Closed-form bounds for benz[a]anthracene in the Hubbard model

The molecule is C₁₈H₁₂, with the SMILES c1ccc2cc3c(ccc4ccccc43)cc2c1. Its 18 carbons, numbered in that order, have one π orbital each, and the 21 bonds are 1–2–…–15, 16–17–18, 1–18, 4–17, 6–15, 7–16 and 10–15. The Hamiltonian is H = −t Σ hᵢⱼ + U Σ nᵢ↑nᵢ↓, where hᵢⱼ = Σσ (c†ᵢσ cⱼσ + h.c.) hops along a bond. Here t = 1 and U = 6, so energies are in units of t.

We bracket E₀, the lowest energy of this finite lattice model with 18 π electrons, from the bond graph and its spectrum. Working figures are rounded, while bounds come from interval arithmetic.

Bounds are rounded outwards (lower ones down, upper ones up), and working figures to the nearest. Gaps and percentages come from the printed bounds, and a percentage after “at least” is rounded down.

The graph is bipartite, with the nine atoms 1, 3, 5, 7, 9, 11, 13, 15 and 17 on one sublattice and nine on the other, so by Lieb's theorem the ground state has spin 0. Its adjacency matrix A has no zero eigenvalues, and the eigenvalues are ±x, where y = x² solves y⁹ − 21y⁸ + 180y⁷ − 823y⁶ + 2203y⁵ − 3558y⁴ + 3430y³ − 1868y² + 505y − 49 = 0. So x = 2.4846, 2.1755, 1.7546, 1.4799, 1.3231, 1.1656, 1, 0.7150 and 0.4523. Dropping the repulsion gives E₀ ≥ −2Σx ≥ −25.102.

At half filling the repulsion equals 3Σ(nᵢ − 1)². Give each atom all of its repulsion and half of each hop. Its d neighbours act as one orbital with hopping √d/2, so that star's lowest energy is 1.5 − √(2.25 + d). With 12 of degree 2 and six of degree 3, E₀ ≥ −12×0.5616 − 6×0.7913 = −11.4870.

Langer and Mattis's bound splits H − 27 by spin, into two copies of Tσ + 1.5Σsᵢ(nᵢσ − ½), where Tσ is one spin's hopping and sᵢ = 2nᵢ,−σ − 1 = ±1 is conserved. With s the diagonal matrix of those signs, each is at least −½tr√(A² + 2.25 − 1.5(As + sA)). Changing sign on one sublattice reverses only the last term, so by concavity it can be dropped:
E₀ ≥ 27 − tr√(A² + 2.25) ≈ 27 − 2(2.9023 + 2.6425 + 2.3084 + 2.1072 + 2.0001 + 1.8996 + 1.8028 + 1.6617 + 1.5667) = −10.7826, and the certified bound is E₀ ≥ −10.783.

Counting closed walks avoids the eigenvalues. From tr A² = 42, Jensen's inequality gives E₀ ≥ 27 − 18√(7/3 + 2.25) ≥ −11.536. The graph has 21 bonds, 30 two-bond paths, 43 three-bond paths, six three-armed stars and four 6-cycles, so tr A⁴ = 2×21 + 4×30 = 162 and tr A⁶ = 2×21 + 12×30 + 6×43 + 12×6 + 12×4 = 780. The Gauss rule with these moments of y = x² has nodes at the roots of 32y² − 201y + 181, 1.0895 and 5.1918, with weights 12.5422 and 5.4578. It can only overestimate √(y + 2.25), whose fourth derivative is negative, so E₀ ≥ −10.809, which recovers 97% of the 0.753 that Jensen lost.

For upper bounds, let the two spins fill the negative levels of −A with opposite staggered potentials ±Δ. At Δ = 2.6, with ω = √(x² + Δ²), each eigenvalue ±x contributes −x²/ω to the hopping energy and Δ/ω to the total staggered moment.

x | eigenvalues | ω | x²/ω | Δ/ω
2.4846 | 2 | 3.596 | 1.717 | 0.723
2.1755 | 2 | 3.390 | 1.396 | 0.767
1.7546 | 2 | 3.137 | 0.981 | 0.829
1.4799 | 2 | 2.992 | 0.732 | 0.869
1.3231 | 2 | 2.917 | 0.600 | 0.891
1.1656 | 2 | 2.849 | 0.477 | 0.913
1.0000 | 2 | 2.786 | 0.359 | 0.933
0.7150 | 2 | 2.697 | 0.190 | 0.964
0.4523 | 2 | 2.639 | 0.078 | 0.985

The hopping energy is −13.060, and the moment per atom is m = 0.8749. Each atom's double occupancy is (1 − mᵢ²)/4, and uneven moments only lower the total, so this spin-density wave's repulsion is at most 27(1 − m²) ≈ 6.333, and E₀ ≤ −6.727. A self-consistent unrestricted determinant reaches −6.740, with |n↑ − n↓| = 0.89 (1, 2, 3, 5, 8, 9, 11, 12, 13, 14, 16, 18) and 0.84 (4, 6, 7, 10, 15, 17) on the atoms in brackets.

A product of singlets puts the six-electron ground state on the hexagons {1, 2, 3, 4, 17, 18} and {10, 11, 12, 13, 14, 15} (at most −2.6485 each) and the two-electron one on 5–6, 7–16 and 8–9 (3 − √13 = −0.6056 each). The other six bonds average to zero, so E₀ ≤ −7.113.

With the product of singlets, −10.783 ≤ E₀ ≤ −7.113, a gap of 52% of that state's binding energy from separate atoms. A matrix-product state of bond dimension 200 reaches −8.573, so at least 39% of that gap is on the upper side. Redoing the closed-form constructions at other U, with Δ retuned (to 0, the free determinant, for U ≤ 2), gives:

U | E₀ ≥ | ≤ spin-density wave | ≤ product of singlets | gap to the best of these
0.5 | −22.981 | −22.851 | −19.847 | 0.57%
1 | −21.108 | −20.601 | −17.886 | 2.5%
2 | −18.002 | −16.101 | −14.527 | 12%
4 | −13.628 | −9.658 | −9.822 | 39%
8 | −8.834 | −5.130 | −5.512 | 60%
16 | −4.974 | −2.609 | −2.859 | 74%